Temple's bound for an excited level of H₅⁴⁺ as a piece of the body-centred cubic lattice

Nuclei 1–5, each of charge 1, are fixed at (0,0,0), (0,0,2), (1,1,1), (2,2,2) and (3,3,3), in units of 1.5/√3. An electron in ℝ³, at distances r₁, …, r₅ from them, has H = −½Δ − 1/r₁ − … − 1/r₅ in atomic units. We enclose the lowest level E that transforms like x−y under Cs, about the centroid, from a trial function's mean ⟨H⟩ and variance σ².

Bounds are rounded outwards (lower ones down, upper ones up), and gaps come from the printed numbers. Each basis's ⟨H⟩ and Eckart's numerator are rounded up, and ρ and Eckart's denominator down.

The point group is Cs, and no two sites are equivalent. The distances, which the sums use unrounded, are
site | to 1 | to 2 | to 3 | to 4 | to 5 | others' charge/distance, summed
1 | 0 | 1.73 | 1.5 | 3 | 4.5 | 1.80
2 | 1.73 | 0 | 1.5 | 2.45 | 3.77 | 1.92
3 | 1.5 | 1.5 | 0 | 1.5 | 3 | 2.33
4 | 3 | 2.45 | 1.5 | 0 | 1.5 | 2.07
5 | 4.5 | 3.77 | 3 | 1.5 | 0 | 1.49

All trial functions below have E's symmetry. If ρ is at most the next level of that symmetry, then ⟨(H−E)(H−ρ)⟩ ≥ 0, so E ≥ ⟨H⟩ − σ²/(ρ − ⟨H⟩) once ⟨H⟩ < ρ. Birman–Schwinger with N Sturmian shells on each of the 5 sites and a bounded tail certifies these floors under the first three such levels:
N | lowest | second | third | time
2 | −1.95 | −1.77 | −1.59 | 30 ms
4 | −1.62 | −1.26 | −1.07 | 30 ms
6 | −1.60 | −1.21 | −1.04 | 60 ms
8 | −1.60 | −1.20 | −1.04 | 0.2 s
12 | −1.593 | −1.199 | −1.034 | 3.8 s
So take ρ = −1.2.

Now give each site Gaussians with exponents 0.015×2.5ʲ, j = 0–16 for p, 0–7 for d and 2–5 for f, and keep their combinations of that symmetry; the interval integrals take 9.1 s. Temple uses the Ritz vector, and Lehmann's bound is Temple's maximized over the basis, which grows in j or in angular momentum, whichever gives the smaller σ². The split is the percentage of σ² within 0.1 of a site, from 0.1 to 1, and beyond 1 (uncertified).
basis | size | ⟨H⟩ | σ² ≤ | split | Temple | Lehmann | its gap/(−E)
p, j≤4 | 25 | −1.5841 | 0.0325 | 1/65/34 | −1.669 | −1.659 | 4.7%
p, j≤6 | 35 | −1.5872 | 0.0116 | 3/45/52 | −1.618 | −1.611 | 1.5%
pd, j≤6 | 105 | −1.59207 | 0.00254 | 12/73/15 | −1.5986 | −1.5984 | 0.40%
pd, j≤8 | 125 | −1.59210 | 0.000745 | 13/40/47 | −1.5941 | −1.5939 | 0.11%
pdf, j≤8 | 185 | −1.592204 | 0.000178 | 60/26/14 | −1.59266 | −1.59264 | 0.027%
pdf, j≤11 | 200 | −1.5922047 | 3.94×10⁻⁵ | 6/29/65 | −1.592306 | −1.592294 | 0.0056%
pdf, j≤16 | 225 | −1.5922047 | 3.80×10⁻⁵ | 2/31/67 | −1.592302 | −1.592288 | 0.0052%
In the last row Temple's bound is 3.80×10⁻⁵/0.392 ≈ 9.7×10⁻⁵ under ⟨H⟩, and beats the Sturmian floor −1.593.

Raising the top exponent from 23 to 358 divides σ² by 4.5 and lifts Temple's bound by 0.00035, while the unrounded ⟨H⟩ moves by 4×10⁻⁷.

Leaving out some of the 225 functions moves the two unrounded bounds as follows:
left out | ⟨H⟩ rises by | Lehmann falls by
j>8 | 4.1×10⁻⁷ | 0.00034
exponents up to 0.0375 | 1.7×10⁻⁶ | 1.0×10⁻⁵
d | 0.0015 | 0.0065
f | 0.00010 | 0.0013
those on {1} | 0.00034 | 0.0013
those on {2} | 0.0013 | 0.0036
those on {3} | 0.0016 | 0.018
those on {4} | 0.00067 | 0.0023
those on {5} | 5.2×10⁻⁵ | 0.00026

The second level's floor from N = 2, −1.77, is under E itself and can't serve as ρ. With ρ = −1.26 from N = 4, Temple's last gap would be 0.00011 in place of 9.7×10⁻⁵. Lehmann's method with two levels under ρ = −1.04 gives E ≥ −1.592264. Its floor for the second level of this symmetry, with the second Ritz value, puts that level in [−1.19789, −1.19773], which is [0.39431, 0.39454] above E. By Eckart's inequality, at most (⟨H⟩ − E)/(ρ − E) ≤ 6.0×10⁻⁵/0.392 ≤ 0.00016 of the last Ritz vector's squared norm lies outside the true state. Altogether −1.592264 ≤ E ≤ −1.5922047.